Casimir inequalities for a spin-½ Heisenberg strip with four sites, one square and one pendant spin per cell

Each cell n ∈ ℤ has spins aₙ, bₙ, cₙ and dₙ of length ½ (ħ = 1), and

H = Σₙ [4 (aₙ·bₙ + aₙ·cₙ + cₙ·cₙ₊₁ + dₙ·aₙ₊₁) + cₙ·dₙ].

Bound the ground-state energy per cell, e, in exact rationals by adding angular momenta.

Bounds and percentage ranges are rounded outwards (lower ends down, upper ends up), but a fraction's decimal after ≈ is rounded to the nearest. The gap and percentages come from the printed bounds.

Averaged over n, let x = ⟨aₙ·bₙ⟩, y = ⟨aₙ·cₙ⟩, z = ⟨cₙ·dₙ⟩, u = ⟨cₙ·cₙ₊₁⟩ and v = ⟨dₙ·aₙ₊₁⟩, so that e = 4x + 4y + z + 4u + 4v. A block here is two groups of spins, with one coupling inside each and one between them. The pairs in a group of total length A add up to [A(A + 1) − Σs(s + 1)]/2, and groups of lengths A ≥ B have a scalar product in [−B(A + 1), AB]. A block's lowest level is a linear inequality on the means, and a linear program combines these.

Single bonds give x ≥ −3/4, y ≥ −3/4, z ≥ −3/4, u ≥ −3/4 and v ≥ −3/4, so e ≥ −3 − 3 − 3/4 − 3 − 3 = −51/4 = −12.75.

Blocks of three spins:
- a₁·(b₁ + c₁) ≥ −½×(1 + 1), so x + y ≥ −1 (the last optimum had −3/2).
- a₂·(d₁ + b₂) ≥ −½×(1 + 1), so x + v ≥ −1 (was −3/2).
- a₂·(d₁ + c₂) ≥ −½×(1 + 1), so y + v ≥ −1 (was −3/2).
- c₁·(d₁ + c₂) ≥ −½×(1 + 1), so z + u ≥ −1 (was −3/2).
- c₂·(c₁ + c₃) ≥ −½×(1 + 1), so u ≥ −1/2 (was −3/4).
Then e = 2(x + y) + 2(x + v) + 2(y + v) + (z + u) + 3u ≥ −2 − 2 − 2 − 1 − 3/2 = −17/2 = −8.5. An optimal point is x = −1/2, y = −1/2, z = −1/2, u = −1/2, v = −1/2.

Blocks of four spins:
- a₂·(d₁ + b₂ + c₂) ≥ −½×(3/2 + 1), so x + y + v ≥ −5/4 (was −3/2).
- c₂·(c₁ + d₂ + c₃) ≥ −½×(3/2 + 1), so z + 2u ≥ −5/4 (was −3/2).
Then e = 4(x + y + v) + (z + 2u) + 2u ≥ −5 − 5/4 − 1 = −29/4 = −7.25. An optimal point is x = −1/4, y = −1/4, z = −1/4, u = −1/2, v = −3/4. Such blocks of five or six gain nothing in x, y, z, u and v alone.

All two-group blocks of up to six among nine consecutive spins (ordered a₁, b₁, c₁, d₁, a₂, …), with 32 unknowns, stay at −29/4.

From above, take products of blocks in which two groups at full length are coupled to their least total spin. The projection theorem gives the moments, and a bond between blocks has their product. Periods of 1 and 2 cells were searched.
- Single spins, repeated every two cells: point a₁, d₁, b₂, c₂ up and b₁, c₁, a₂, d₂ down. Then x = −1/4, y = −1/4, z = −1/4, u = −1/4 and v = −1/4, so e ≤ −17/4 = −4.25.
- Pairs, repeated every two cells: couple a₁ with b₁ to a singlet, so that ⟨a₁·b₁⟩ = −3/4; likewise c₁ with c₂; likewise d₁ with a₂; point b₂, d₂ up. Then x = (−3/4 + 0)/2 = −3/8, y = 0, z = 0, u = (−3/4 + 0)/2 = −3/8 and v = (−3/4 + 0)/2 = −3/8, so e ≤ −9/2 = −4.5.
- Up to five spins, repeated every two cells: couple d₁ + b₂ + c₂ (spin 3/2) with a₂ to total spin 1, pointing down, so that, for example, ⟨d₁·a₂⟩ = −5/12, ⟨dᶻ₁⟩ = −5/12 and ⟨aᶻ₂⟩ = 1/4; likewise d₂ + b₃ + c₃ with a₃, pointing up. Then x = −5/12, y = −5/12, z = −25/144, u = −25/144 and v = −5/12, so e ≤ −845/144 ≈ −5.8681.

Numerically, locally translation-invariant density matrices on 11 spins certify e ≥ −6.725 (1 s for the best cluster tried), and a matrix-product state of bond dimension 32 certifies e ≤ −6.565 (1 s). The gap between the rational bounds −29/4 and −845/144 is 1.382, about 21% of |e| ≈ 6.565. By the numerical bounds, the rational lower bound's own error is 37 to 50% of that gap.

The matrix-product state has x = −0.4761, y = −0.2780, z = −0.2552, u = −0.3724 and v = −0.4511 (uncertified). Its excess over −29/4 is the sum of each inequality's slack times its multiplier:

inequality | slack | multiplier | product
x + y + v ≥ −5/4 | 0.0448 | 4 | 0.1792
z + 2u ≥ −5/4 | 0.2500 | 1 | 0.2500
u ≥ −1/2 | 0.1276 | 2 | 0.2552

These products, from the rounded means, add up to 0.6844.

With coupling J on the x, y, u and v bonds, e = Jx + Jy + z + Ju + Jv. The inequalities above give:

J | optimal x, y, z, u, v | e ≥
0 to 2 | −3/4, −1/4, −3/4, −1/4, −1/4 | −3/4 − (3/2)J
2 to 8 | −1/4, −1/4, −1/4, −1/2, −3/4 | −1/4 − (7/4)J